Exactly solvable pieces for the spin-3/2 Heisenberg model on a six-coordinated trigonal net, J = (1, 1, 1/2)

Spins 3/2 sit on an infinite six-coordinated trigonal net. Its 3D cell has three sites (A1 to A3), and A3(0,0,−1) is A3 shifted by (0,0,−1) cells. Each cell's nine bonds form three symmetry classes:
class 1, J₁ = 1: A1–A2, A1–A3, A2–A3(0,0,−1) (making chains)
class 2, J₂ = 1: A1–A2(0,−1,0), A1–A3(1,0,0), A2–A3(1,1,0) (making triangles)
class 3, J₃ = 1/2: A1–A2(0,0,1), A1–A3(0,0,−1), A2–A3 (making chains)
H = Σ J Sᵢ·Sⱼ counts each bond once, with ħ = 1. Bound the ground-state energy per site, e.

Decimal bounds are rounded outwards (lower ones down, upper ones up). Gaps and percentages come from the printed numbers.

Let cₖ be the mean of ⟨S·S⟩ over class k. The classes have 1, 1 and 1 bonds per site, so e = c₁ + c₂ + (1/2)c₃. An operator inequality on a small piece, averaged over its symmetry copies, constrains c₁, c₂ and c₃ in any state. Minimizing e under such constraints gives a lower bound. A piece's sites are numbered as listed, and a sum of spins shares its letter with its quantum number.

Single bonds allow −15/4 ≤ c₁, c₂, c₃ ≤ 9/4, so e ≥ −75/8, with the optimum c = (−15/4, −15/4, −15/4).

Stars.
(a) On the four-arm star {A1, A2, A3, A2(0,−1,0), A3(1,0,0)}, K = S₂+S₃+S₄+S₅ and T = S₁+K give S₁·K = (1/2)T(T+1) − (1/2)K(K+1) − 15/8, with minimum −21/2 at (K, T) = (6, 9/2) (next −9 at (5, 7/2), then −15/2 at (4, 5/2)). Its bonds 1–2, 1–3 (class 1) and 1–4, 1–5 (class 2) give 2c₁ + 2c₂ ≥ −21/2, which the last optimum's −15 violates.
(b) On the six-arm star {A1, A2, A3, A2(0,−1,0), A2(0,0,1), A3(1,0,0), A3(0,0,−1)}, K = S₂+…+S₇ and T = S₁+K give S₁·K = (1/2)T(T+1) − (1/2)K(K+1) − 15/8, with minimum −15 at (K, T) = (9, 15/2) (next −27/2 at (8, 13/2), then −12 at (7, 11/2)). Its bonds 1–2, 1–3 (class 1), 1–4, 1–6 (class 2) and 1–5, 1–7 (class 3) give 2c₁ + 2c₂ + 2c₃ ≥ −15, which the last optimum's −45/2 violates.
By (a) and (b), e = (1/4)(2c₁ + 2c₂) + (1/4)(2c₁ + 2c₂ + 2c₃) ≥ −21/8 − 15/4 = −51/8, now at c = (−9/4, −3, −9/4).

Simplices.
(c) On the triangle {A1, A2(0,−1,0), A3(1,0,0)}, T = S₁+S₂+S₃ gives S₁·S₂ + S₁·S₃ + S₂·S₃ = (1/2)T(T+1) − 45/8, with minimum −21/4 at T = 1/2 (next −15/4 at 3/2, then −5/4 at 5/2). Its three bonds of class 2 give 3c₂ ≥ −21/4, which the last optimum's −9 violates.
(d) The triangle {A1, A2, A3} has the levels of (c). Its bonds 1–2, 1–3 (class 1) and 2–3 (class 3) give 2c₁ + c₃ ≥ −21/4, which the last optimum's −27/4 violates.
By (c) and (d), e = (1/3)(3c₂) + (1/2)(2c₁ + c₃) ≥ −7/4 − 21/8 = −35/8, now at c = (−9/8, −7/4, −3).

Complete multipartite pieces gain nothing, as c = (−9/8, −7/4, −3) still satisfies the one inequality kept for these pieces: 2c₁ + 2c₃ ≥ −12, from equal weights on the square {A1, A2, A3, A3(0,0,−1)} (opposite corners first).

Pieces with weighted inner bonds.
(e) On the bow tie {A1, A2, A3, A2(0,−1,0), A3(1,0,0)}, K = S₂+S₃, L = S₄+S₅, M = K+L and T = S₁+M give 4S₁·M + 3S₄·S₅ + 3S₂·S₃ = 2T(T+1) − 2M(M+1) + (3/2)L(L+1) + (3/2)K(K+1) − 30, with minimum −69/2 at (K, L, M, T) = (1, 1, 2, 1/2), (1, 2, 3, 3/2) and (2, 2, 4, 5/2) (next −63/2), up to swapping like groups of sites. Its bonds 1–2, 1–3 (class 1), 1–4, 1–5, 4–5 (class 2) and 2–3 (class 3), counted with their weights, give 8c₁ + 11c₂ + 3c₃ ≥ −69/2, which the last optimum's −149/4 violates.
(f) On the three-triangle windmill {A1, A2, A3(0,0,−1), A3, A2(0,0,1), A2(0,−1,0), A3(1,0,0)}, K = S₂+S₃, L = S₄+S₅, M = S₆+S₇, N = K+L+M and T = S₁+N give 4S₁·N + 3S₆·S₇ + 3S₄·S₅ + 3S₂·S₃ = 2T(T+1) − 2N(N+1) + (3/2)M(M+1) + (3/2)L(L+1) + (3/2)K(K+1) − 165/4, with minimum −195/4 at (K, L, M, N, T) = (1, 1, 1, 3, 3/2), (1, 1, 2, 4, 5/2), (1, 2, 2, 5, 7/2) and (2, 2, 2, 6, 9/2) (next −183/4), up to swapping like groups of sites. Its bonds 1–2, 1–4, 2–3, 4–5 (class 1), 1–6, 1–7, 6–7 (class 2) and 1–3, 1–5 (class 3), counted with their weights, give 14c₁ + 11c₂ + 8c₃ ≥ −195/4, which the last optimum's −59 violates.
By (e) and (f), e = (1/22)(8c₁ + 11c₂ + 3c₃) + (1/22)(14c₁ + 11c₂ + 8c₃) ≥ −69/44 − 195/88 = −333/88, now at c = (−7/4, −73/44, −3/4).

Trial states give upper bounds.
Point the spins in a plane, with A1 at 0°, A2 at 120°, A3 at 240° in every cell. Then c₁ = (9/4)cos 120°, c₂ = (9/4)cos 120° and c₃ = (9/4)cos 120°, so e ≤ −45/16 = −2.8125.
Put A3 down and A1 and A2 up in every cell. Then 2 of 3, 2 of 3 and 2 of 3 bonds are antiparallel, so c = (−3/4, −3/4, −3/4) and e ≤ −15/8 = −1.875.
On each antiparallel bond of class 1 or 2, with i up and j down, now apply exp(−2iθ SˣᵢSʸⱼ), and write s = sin θ, u = cos θ. These gates commute, and a partner of spin S shortens a site's mean spin by u^(2S). Summing 2S over a site's partners gives m = 6 (A1, A2) and 12 (A3). With g = uᵐ⁻¹, a gated bond's ⟨S·S⟩ is multiplied by gᵢgⱼ + s(gᵢ + gⱼ), and any other's by u^(2S) for each partner that its ends don't share:
  c₁ = (3/4)u¹² − (3/2)u¹⁶ − (3/2)su⁵ − (3/2)su¹¹
  c₂ = (3/4)u⁶ − (3/2)u¹⁶ − (3/2)su⁵ − (3/2)su¹¹
  c₃ = (3/4)u⁶ − (3/2)u¹⁸
At s = 0.12, c ≈ (−0.98796, −0.95739, −0.59836) and e ≤ −2.2445.
Or isolate the two-arm stars {A2, A1, A1(0,1,0)} and {A2(0,0,1), A3, A3(1,1,1)}, repeated by (1,1,0), (1,0,1) and (0,1,1). Rotation-averaged ground states make all other bonds vanish. On {A2, A1, A1(0,1,0)}, K = S₂+S₃ and T = S₁+K give S₁·K = (1/2)T(T+1) − (1/2)K(K+1) − 15/8, with minimum −6 at (K, T) = (3, 3/2). So e ≤ (−2 × 6)/6 = −2.

Each row keeps the pieces above it, except in the last column. Gaps run from the exact fractions above to the −45/16 of the coplanar state, relative to its magnitude.
pieces added | inequalities kept for these pieces (the strongest for each left side) | e ≥ | gap | e ≥ from these and single bonds
single bonds | 6 | −9.3750 | 233% | −9.3750
stars | 16 | −6.3750 | 127% | −6.3750
simplices | 2 | −4.3750 | 56% | −4.3750
complete multipartite pieces | 1 | −4.3750 | 56% | −8.6250
pieces with weighted inner bonds | 185 | −3.7841 | 35% | −3.7841
The last column also rests on:
  for complete multipartite pieces, e = (1/2)c₁ + c₂ + (1/4)(2c₁ + 2c₃) ≥ −15/8 − 15/4 − 3 = −69/8
Of the inequalities kept in all rows together, 197 aren't printed above, as no bound in the table needs them.

So −3.7841 ≤ e ≤ −2.8125. The coplanar state, with c = (−9/8, −9/8, −9/8), leaves slack 39/4 in (e) and 93/8 in (f). Multiplied by 1/22 and 1/22, that is 46% and 54% of the gap of 171/176. With e ≤ −45/16, single bonds and the lettered inequalities force c₁ ≤ 0.813; −1.750 ≤ c₂ ≤ −0.187.

Varying J₃ alone also uses:
  4c₁ + c₃ ≥ −39/4, from weights 2 (1–2, 1–3) and 1 (2–3) on the triangle {A1, A2, A3}
  4c₁ + 2c₃ ≥ −19/2, from weights 2 (3–4) and 1 (1–3, 1–4, 2–3, 2–4) on the braced square {A3, A3(0,0,−1), A1, A2}
  4c₁ + 7c₃ ≥ −93/4, from weights 3 (4–5) and 2 (1–2, 1–3, 1–4, 1–5) on the 5-site piece {A1, A2(0,0,1), A3(0,0,−1), A2, A3}
  11c₂ + 8c₃ ≥ −153/4, from weights 4 (1–2, 1–3, 1–4, 1–5) and 3 (4–5) on the 5-site piece {A1, A2(0,0,1), A3(0,0,−1), A2(0,−1,0), A3(1,0,0)}
  8c₁ + 11c₂ + 2c₃ ≥ −135/4, from weights 4 (1–2, 1–3, 1–4, 1–5), 3 (4–5) and 2 (2–3) on the bow tie {A1, A2, A3, A2(0,−1,0), A3(1,0,0)}
The bound is then a broken line:
J₃ | optimal c | e ≥
0 to 1/4 | (−3, −57/44, 9/4) | −189/44 + (9/4)J₃
1/4 to 7/22 | (−5/2, −57/44, 1/4) | −167/44 + (1/4)J₃
7/22 to 5/11 | (−9/4, −61/44, −1/4) | −40/11 − (1/4)J₃
5/11 to 1/2 | (−7/4, −73/44, −3/4) | −75/22 − (3/4)J₃
1/2 to 4/7 | (−67/44, −7/4, −45/44) | −36/11 − (45/44)J₃
4/7 to 8/11 | (−3/4, −7/4, −19/8) | −5/2 − (19/8)J₃
8/11 to 2 | (−3/4, −423/308, −81/28) | −327/154 − (81/28)J₃